Exactly solvable pieces for the mixed-spin (3/2, 1/2) Heisenberg model on a modulated square-octagon lattice, J = (1/4, 1, 3/4, 1/2)

Spins 3/2 (A and B sites) and 1/2 (C sites) sit on an infinite square-octagon lattice with a periodic pattern of couplings. Its 2D cell has four sites (A1, A2, B, C), and C(−1,0) is C shifted by (−1,0) cells. Each cell's six bonds form four symmetry classes:
class 1, J₁ = 1/4: A1–B, A2–B (making three-site paths)
class 2, J₂ = 1: B–C(−1,0) (making dimers)
class 3, J₃ = 3/4: A1–C, A2–C (making three-site paths)
class 4, J₄ = 1/2: A1–A2(0,1) (making dimers)
H = Σ J Sᵢ·Sⱼ counts each bond once, with ħ = 1. Bound the ground-state energy per site, e.

Decimal bounds are rounded outwards (lower ones down, upper ones up). Gaps and percentages come from the printed numbers.

Let cₖ be the mean of ⟨S·S⟩ over class k. The classes have 1/2, 1/4, 1/2 and 1/4 bonds per site, so e = (1/8)c₁ + (1/4)c₂ + (3/8)c₃ + (1/8)c₄. An operator inequality on a small piece, averaged over its symmetry copies, constrains c₁, c₂, c₃ and c₄ in any state. Minimizing e under such constraints gives a lower bound. A piece's sites are numbered as listed, and a sum of spins shares its letter with its quantum number.

Single bonds allow −15/4 ≤ c₁, c₄ ≤ 9/4 for spins 3/2 and 3/2 and −5/4 ≤ c₂, c₃ ≤ 3/4 for spins 1/2 and 3/2, so e ≥ −55/32, with the optimum c = (−15/4, −5/4, −5/4, −15/4).

Stars.
(a) On the two-arm star {C, A1, B(1,0)}, K = S₂+S₃ and T = S₁+K give S₁·K = (1/2)T(T+1) − (1/2)K(K+1) − 3/8, with minimum −2 at (K, T) = (3, 5/2) (next −3/2 at (2, 3/2), then −1 at (1, 1/2)). Its bonds 1–3 (class 2) and 1–2 (class 3) give c₂ + c₃ ≥ −2, which the last optimum's −5/2 violates.
(b) On the three-arm star {A1, C, B, A2(0,1)}, K = S₂+S₃+S₄ and T = S₁+K give S₁·K = (1/2)T(T+1) − (1/2)K(K+1) − 15/8, with minimum −27/4 at (K, T) = (7/2, 2) (next −21/4 at (5/2, 1), then −15/4 at (3/2, 0) and (7/2, 3)). Its bonds 1–3 (class 1), 1–2 (class 3) and 1–4 (class 4) give c₁ + c₃ + c₄ ≥ −27/4, which the last optimum's −35/4 violates.
By (a) and (b), e = (1/4)(c₂ + c₃) + (1/8)(c₁ + c₃ + c₄) ≥ −1/2 − 27/32 = −43/32, now at c = (−11/4, −5/4, −3/4, −13/4).

Complete multipartite pieces.
(c) On the square {C, B, A1, A2} (opposite corners first), K = S₁+S₂, L = S₃+S₄ and T = K+L give K·L = (1/2)T(T+1) − (1/2)L(L+1) − (1/2)K(K+1), with minimum −8 at (K, L, T) = (2, 3, 1) (next −6 at (2, 2, 0) and (2, 3, 2)). Its bonds 2–3, 2–4 (class 1) and 1–3, 1–4 (class 3) give 2c₁ + 2c₃ ≥ −8, which the last optimum's −7 satisfies.
They gain nothing, as c = (−11/4, −5/4, −3/4, −13/4) still satisfies the one inequality kept for these pieces.

Trial states give upper bounds.
Put B and C down and A1 and A2 up, reversing with each step along the first or second axis. Then 2 of 2, 1 of 1, 2 of 2 and 1 of 1 bonds are antiparallel, so c = (−9/4, −3/4, −3/4, −9/4) and e ≤ −33/32 = −1.03125.
On each antiparallel bond, with i up and j down, now apply exp(−2iθ SˣᵢSʸⱼ), and write s = sin θ, u = cos θ. These gates commute, and a partner of spin S shortens a site's mean spin by u^(2S). Summing 2S over a site's partners gives m = 7 (A1, A2, B) and 9 (C). With g = uᵐ⁻¹, a gated bond's ⟨S·S⟩ is multiplied by gᵢgⱼ + s(gᵢ + gⱼ):
  c₁ = −(9/4)u¹² − (9/2)su⁶
  c₂ = −(3/4)u¹⁴ − (3/4)su⁶ − (3/4)su⁸
  c₃ = −(3/4)u¹⁴ − (3/4)su⁶ − (3/4)su⁸
  c₄ = −(9/4)u¹² − (9/2)su⁶
At s = 0.14, c ≈ (−2.5917, −0.8489, −0.8489, −2.5917) and e ≤ −1.1784.

Each row keeps the pieces above it, except in the last column. Gaps run from the exact fractions above to the −1.1784 of the gated state, relative to its magnitude.
pieces added | inequalities kept for these pieces (the strongest for each left side) | e ≥ | gap | e ≥ from these and single bonds
single bonds | 8 | −1.7188 | 46% | −1.7188
stars | 10 | −1.3438 | 14% | −1.3438
complete multipartite pieces | 1 | −1.3438 | 14% | −1.5938
The last column also rests on:
  for complete multipartite pieces, e = (1/4)c₂ + (1/4)c₃ + (1/8)c₄ + (1/16)(2c₁ + 2c₃) ≥ −5/16 − 5/16 − 15/32 − 1/2 = −51/32
Of the inequalities kept in all rows together, eight aren't printed above, as no bound in the table needs them.

So −1.3438 ≤ e ≤ −1.1784. The gated state leaves slack 0.3022 in (a) and 0.7177 in (b). Multiplied by 1/4 and 1/8, that is 46% and 54% of the gap of 0.1654. With e ≤ −1.1784, the inequalities above force c₁ ≤ −0.427; c₂ ≤ −0.088; c₃ ≤ −0.088; c₄ ≤ −1.427.

Varying J₁ alone also uses:
  2c₁ ≥ −6, from equal weights on the two-arm star {B, A1, A2}
  2c₁ + c₂ ≥ −27/4, from equal weights on the three-arm star {B, C(−1,0), A1, A2}
  c₂ + 2c₃ ≥ −11/4, from equal weights on the three-arm star {C, A1, A2, B(1,0)}
The bound is then a broken line:
J₁ | optimal c | e ≥
0 to 1/4 | (−9/4, −5/4, −3/4, −15/4) | −17/16 − (9/8)J₁
1/4 to 3/4 | (−11/4, −5/4, −3/4, −13/4) | −1 − (11/8)J₁
3/4 to 2 | (−3, −3/4, −1, −11/4) | −29/32 − (3/2)J₁